Envelope bounds from Coulomb and oscillator tangents

(a) A particle in three dimensions has H = −∇² + V with V = ln(r + 2) − 1/(2√(r² + 4)) (ħ²/2m = 1). E(n, ℓ) is the level with n radial nodes and angular momentum ℓ. Enclose E(1, 0), E(1, 2) and E(2, 1).
(b) As in (a), with V = ln(r + 2) − 4/√(r² + 4).

Bounds are rounded outwards (lower ones down, upper ones up). Percentage gaps come from the rounded numbers as printed.

(a) Here V′ = 1/(r + 2) + r/(2(r² + 4)^(3/2)), and
  (r²V′)′ = r(r + 4)/(r + 2)² + 6r²/(r² + 4)^(5/2) ≥ 0
  (V′/r)′ = −2(r + 1)/(r²(r + 2)²) − 3r/(2(r² + 4)^(5/2)) ≤ 0
So V is convex in −1/r and concave in r². It lies above each tangent A − Z/r, with levels A − Z²/(2n + 2ℓ + 2)², and below each tangent B + ω²r², with levels B + ω(4n + 2ℓ + 3).

E(1, 0). The best Coulomb contact solves r³V′ = 8, near r = 3.33. At r = 3, Z = r²V′ = 9/5 + 27√13/338 and A = V + rV′ = 3/5 − 2√13/169 + ln 5, so E ≥ 3/5 − 2√13/169 + ln 5 − (9/20 + 27√13/1352)² > 1.89. For the oscillator r³V′ = 49/2 near 5.50. At r = 6, ω² = V′/(2r) = 1/96 + √10/3200 and B = V − rV′/2 = −3/8 − 29√10/800 + ln 8, so E ≤ −3/8 − 29√10/800 + ln 8 + 7√(1/96 + √10/3200) < 2.34.

E(1, 2). The best Coulomb contact solves r³V′ = 32, near r = 6.22. At r = 6, Z = r²V′ = 9/2 + 27√10/200 and A = V + rV′ = 3/4 − √10/400 + ln 8, so E ≥ 3/4 − √10/400 + ln 8 − (9/16 + 27√10/1600)² > 2.44. For the oscillator r³V′ = 121/2 near 8.38. At r = 8, ω² = V′/(2r) = 1/160 + √17/9248 and B = V − rV′/2 = −2/5 − 25√17/1156 + ln 10, so E ≤ −2/5 − 25√17/1156 + ln 10 + 11√(1/160 + √17/9248) < 2.72.

E(2, 1). The best Coulomb contact solves r³V′ = 32, near r = 6.22. At r = 6, Z = r²V′ = 9/2 + 27√10/200 and A = V + rV′ = 3/4 − √10/400 + ln 8, so E ≥ 3/4 − √10/400 + ln 8 − (9/16 + 27√10/1600)² > 2.44. For the oscillator r³V′ = 169/2 near 9.81. At r = 10, ω² = V′/(2r) = 1/240 + √26/21632 and B = V − rV′/2 = −5/12 − 77√26/5408 + ln 12, so E ≤ −5/12 − 77√26/5408 + ln 12 + 13√(1/240 + √26/21632) < 2.86.

The bounds, and their gap as a share of the state's kinetic energy, are
level | lower | upper | numerical (uncertified) | kinetic energy (uncertified) | gap
E(1, 0) | 1.89 | 2.34 | 2.181 | 0.375 | 120%
E(1, 2) | 2.44 | 2.72 | 2.589 | 0.417 | 67%
E(2, 1) | 2.44 | 2.86 | 2.688 | 0.419 | 100%

(b) Here V′ = 1/(r + 2) + 4r/(r² + 4)^(3/2), and
  (r²V′)′ = r(r + 4)/(r + 2)² + 48r²/(r² + 4)^(5/2) ≥ 0
  (V′/r)′ = −2(r + 1)/(r²(r + 2)²) − 12r/(r² + 4)^(5/2) ≤ 0
So V is convex in −1/r and concave in r².

E(1, 0). The best Coulomb contact solves r³V′ = 8, near r = 2.47. At r = 5/2, Z = r²V′ = 25/18 + 500√41/1681 and A = V + rV′ = 5/9 − 128√41/1681 + ln(9/2), so E ≥ 5/9 − 128√41/1681 + ln(9/2) − (25/72 + 125√41/1681)² > 0.89. For the oscillator r³V′ = 49/2 near 4.22. At r = 4, ω² = V′/(2r) = 1/48 + √5/100 and B = V − rV′/2 = −1/3 − 14√5/25 + ln 6, so E ≤ −1/3 − 14√5/25 + ln 6 + 7√(1/48 + √5/100) < 1.67.

E(1, 2). The best Coulomb contact solves r³V′ = 32, near r = 4.85. At r = 5, Z = r²V′ = 25/7 + 500√29/841 and A = V + rV′ = 5/7 − 16√29/841 + ln 7, so E ≥ 5/7 − 16√29/841 + ln 7 − (25/56 + 125√29/1682)² > 1.84. For the oscillator r³V′ = 121/2 near 6.85. At r = 7, ω² = V′/(2r) = 1/126 + 2√53/2809 and B = V − rV′/2 = −7/18 − 310√53/2809 + ln 9, so E ≤ −7/18 − 310√53/2809 + ln 9 + 11√(1/126 + 2√53/2809) < 2.27.

E(2, 1). The best Coulomb contact solves r³V′ = 32, near r = 4.85. At r = 5, Z = r²V′ = 25/7 + 500√29/841 and A = V + rV′ = 5/7 − 16√29/841 + ln 7, so E ≥ 5/7 − 16√29/841 + ln 7 − (25/56 + 125√29/1682)² > 1.84. For the oscillator r³V′ = 169/2 near 8.22. At r = 8, ω² = V′/(2r) = 1/160 + √17/1156 and B = V − rV′/2 = −2/5 − 50√17/289 + ln 10, so E ≤ −2/5 − 50√17/289 + ln 10 + 13√(1/160 + √17/1156) < 2.48.

The bounds, and their gap as a share of the state's kinetic energy, are
level | lower | upper | numerical (uncertified) | kinetic energy (uncertified) | gap
E(1, 0) | 0.89 | 1.67 | 1.382 | 0.624 | 125%
E(1, 2) | 1.84 | 2.27 | 2.038 | 0.640 | 67%
E(2, 1) | 1.84 | 2.48 | 2.177 | 0.618 | 104%